The order of the low levels of F₂¹⁶⁺ at R = 0.15 bohr

Two electrons move in the continuum around fixed nuclei: F(1) and F(2) are a distance R apart, where R = 0.15. In atomic units Ĥ = h₁ + h₂ + 1/r₁₂, with h = −∇²/2 − 9/r_F(1) − 9/r_F(2). Energies omit the nuclear repulsion, 81/0.15 = 540. The point group is D∞h, of whose rotations about the z axis only multiples of 45° are used to sort the states. Levels are numbered 1¹Σg⁺, 2¹Σg⁺, … in each sector. How much of their order can be proved?

Bounds are rounded outwards (lower ones down, upper ones up). Gaps come from the printed numbers.

The states of h below −8.3 are counted by the eigenvalues above 1 of its Birman–Schwinger kernel. Expanding that in 1300 Sturmians, with a bound on the rest, shows that eigenvalue number 31 is at most 0.915, so there are only 30: 6×σg + 4×σu + 4×πu + 2×πg + 2×δg + δu + φu. Gaussian orbitals |i⟩ approximate those, and 2×πu + σu + δg + πg + 2×σg more allow for correlation. Bounds on their residuals prove h ≥ Σ eᵢ|i⟩⟨i| − 8.3(1 − P), where P projects on all 41. These are the main ones used below, with their radius about the centre of charge and their e:

orbital | √⟨r²⟩ | e
1σg | 0.144 | −105.529
1σu | 0.253 | −49.115
1πu | 0.334 | −37.148
2σg | 0.450 | −32.248
2σu | 0.67 | −20.062
3σg | 0.60 | −18.455
1πg | 0.62 | −18.188
1δg | 0.64 | −17.619
2πu | 0.79 | −17.006
4σg | 0.93 | −15.418
3σu | 1.3 | −10.935

Without repulsion a configuration has its bare energy, the sum of its e. A state with an electron outside P is only known to lie above −105.529 − 8.3 = −113.829, a ceiling on every bound from these orbitals. Bazley's projection restores part of the repulsion: by Cauchy–Schwarz, 1/r₁₂ is at least the operator that is (Q r₁₂ Q)⁻¹ on a set Q of configurations and 0 elsewhere, so that replacement lowers every level. Here Q holds all 1681 products, and the true Ĥ in the same space gives upper bounds (11 s). Each gap is relative to the level's distance below the one-electron ion at −105.527.

level | leading configuration (uncertified) | its bare energy | lower | upper | gap
1¹Σg⁺ | (1σg)² over 99% | −105.529 − 105.529 = −211.058 | −204.542 | −204.017 | 0.53%
1³Σu⁺ | 1σg 1σu over 99% | −105.529 − 49.115 = −154.644 | −150.776 | −150.695 | 0.18%
1¹Σu⁺ | 1σg 1σu over 99% | −105.529 − 49.115 = −154.644 | −149.292 | −148.808 | 1.1%
1³Πu | 1σg 1πu over 99% | −105.529 − 37.148 = −142.677 | −139.376 | −139.329 | 0.14%
1¹Πu | 1σg 1πu over 99% | −105.529 − 37.148 = −142.677 | −138.827 | −138.654 | 0.52%
1³Σg⁺ | 1σg 2σg over 99% | −105.529 − 32.248 = −137.777 | −135.215 | −135.184 | 0.10%
2¹Σg⁺ | 1σg 2σg over 99% | −105.529 − 32.248 = −137.777 | −134.823 | −134.665 | 0.54%
2³Σu⁺ | 1σg 2σu over 99% | −105.529 − 20.062 = −125.591 | −123.731 | −123.675 | 0.31%
2¹Σu⁺ | 1σg 2σu 99% | −105.529 − 20.062 = −125.591 | −123.520 | −123.365 | 0.87%
2³Σg⁺ | 1σg 3σg over 99% | −105.529 − 18.455 = −123.984 | −122.048 | −121.967 | 0.49%
3¹Σg⁺ | 1σg 3σg over 99% | −105.529 − 18.455 = −123.984 | −122.024 | −121.932 | 0.56%
1³Πg | 1σg 1πg over 99% | −105.529 − 18.188 = −123.717 | −121.818 | −121.748 | 0.43%
1¹Πg | 1σg 1πg over 99% | −105.529 − 18.188 = −123.717 | −121.800 | −121.721 | 0.49%
1³Δg | 1σg 1δg over 99% | −105.529 − 17.619 = −123.148 | −121.327 | −121.269 | 0.37%
1¹Δg | 1σg 1δg over 99% | −105.529 − 17.619 = −123.148 | −121.315 | −121.251 | 0.41%
2³Πu | 1σg 2πu 99% | −105.529 − 17.006 = −122.535 | −120.899 | −120.874 | 0.16%
2¹Πu | 1σg 2πu 98% | −105.529 − 17.006 = −122.535 | −120.772 | −120.704 | 0.45%
3³Σg⁺ | 1σg 4σg over 99% | −105.529 − 15.418 = −120.947 | −119.578 | −119.543 | 0.25%
4¹Σg⁺ | 1σg 4σg 99% | −105.529 − 15.418 = −120.947 | −119.470 | −119.389 | 0.58%
3³Σu⁺ | 1σg 3σu over 99% | −105.529 − 10.935 = −116.464 | −115.428 | −115.334 | 0.96%
3¹Σu⁺ | 1σg 3σu 99% | −105.529 − 10.935 = −116.464 | −115.351 | −115.199 | 1.6%

The same calculation puts every other level at −114.793 or above, so exactly 7·1 + 4·2 + 6·3 + 4·6 = 57 states lie lower, counting each level's spin and spatial degeneracy. The proved order is 1¹Σg⁺ < 1³Σu⁺ < 1¹Σu⁺ < 1³Πu < 1¹Πu < 1³Σg⁺ < 2¹Σg⁺ < 2³Σu⁺ < 2¹Σu⁺ < {2³Σg⁺, 3¹Σg⁺} < {1³Πg, 1¹Πg} < {1³Δg, 1¹Δg} < 2³Πu < 2¹Πu < 3³Σg⁺ < 4¹Σg⁺ < {3³Σu⁺, 3¹Σu⁺}, with overlapping enclosures in braces.

Separate Temple–Lehmann bounds with correlated Gaussians narrow 1¹Σg⁺ to [−204.0279453, −204.0279111], 1³Σu⁺ to [−150.700427, −150.700138] and 1¹Σu⁺ to [−148.832408, −148.831775].

Where one configuration makes up at least half of both a triplet and a singlet of the same symmetry, the best of these enclosures test Hund's rule. The means are those of the pure configuration in each spin:

configuration | levels | ⟨r₁₂⟩ | ⟨1/r₁₂⟩ | singlet − triplet | lower level
1σg 1σu | 1³Σu⁺, 1¹Σu⁺ | 0.296, 0.232 | 3.98, 6.00 | [1.867730, 1.868652] | triplet
1σg 1πu | 1³Πu, 1¹Πu | 0.350, 0.318 | 3.39, 4.14 | [0.502, 0.722] | triplet
1σg 2σg | 1³Σg⁺, 2¹Σg⁺ | 0.444, 0.436 | 2.62, 3.18 | [0.361, 0.550] | triplet
1σg 2σu | 2³Σu⁺, 2¹Σu⁺ | 0.641, 0.636 | 1.94, 2.25 | [0.155, 0.366] | triplet
1σg 3σg | 2³Σg⁺, 3¹Σg⁺ | 0.579, 0.578 | 2.06, 2.10 | [−0.057, 0.116] | undecided
1σg 1πg | 1³Πg, 1¹Πg | 0.590, 0.590 | 2.01, 2.04 | [−0.052, 0.097] | undecided
1σg 1δg | 1³Δg, 1¹Δg | 0.613, 0.613 | 1.91, 1.94 | [−0.046, 0.076] | undecided
1σg 2πu | 2³Πu, 2¹Πu | 0.753, 0.748 | 1.69, 1.87 | [0.102, 0.195] | triplet
1σg 4σg | 3³Σg⁺, 4¹Σg⁺ | 0.887, 0.885 | 1.41, 1.57 | [0.073, 0.189] | triplet
1σg 3σu | 3³Σu⁺, 3¹Σu⁺ | 1.19, 1.19 | 1.10, 1.21 | [−0.017, 0.229] | undecided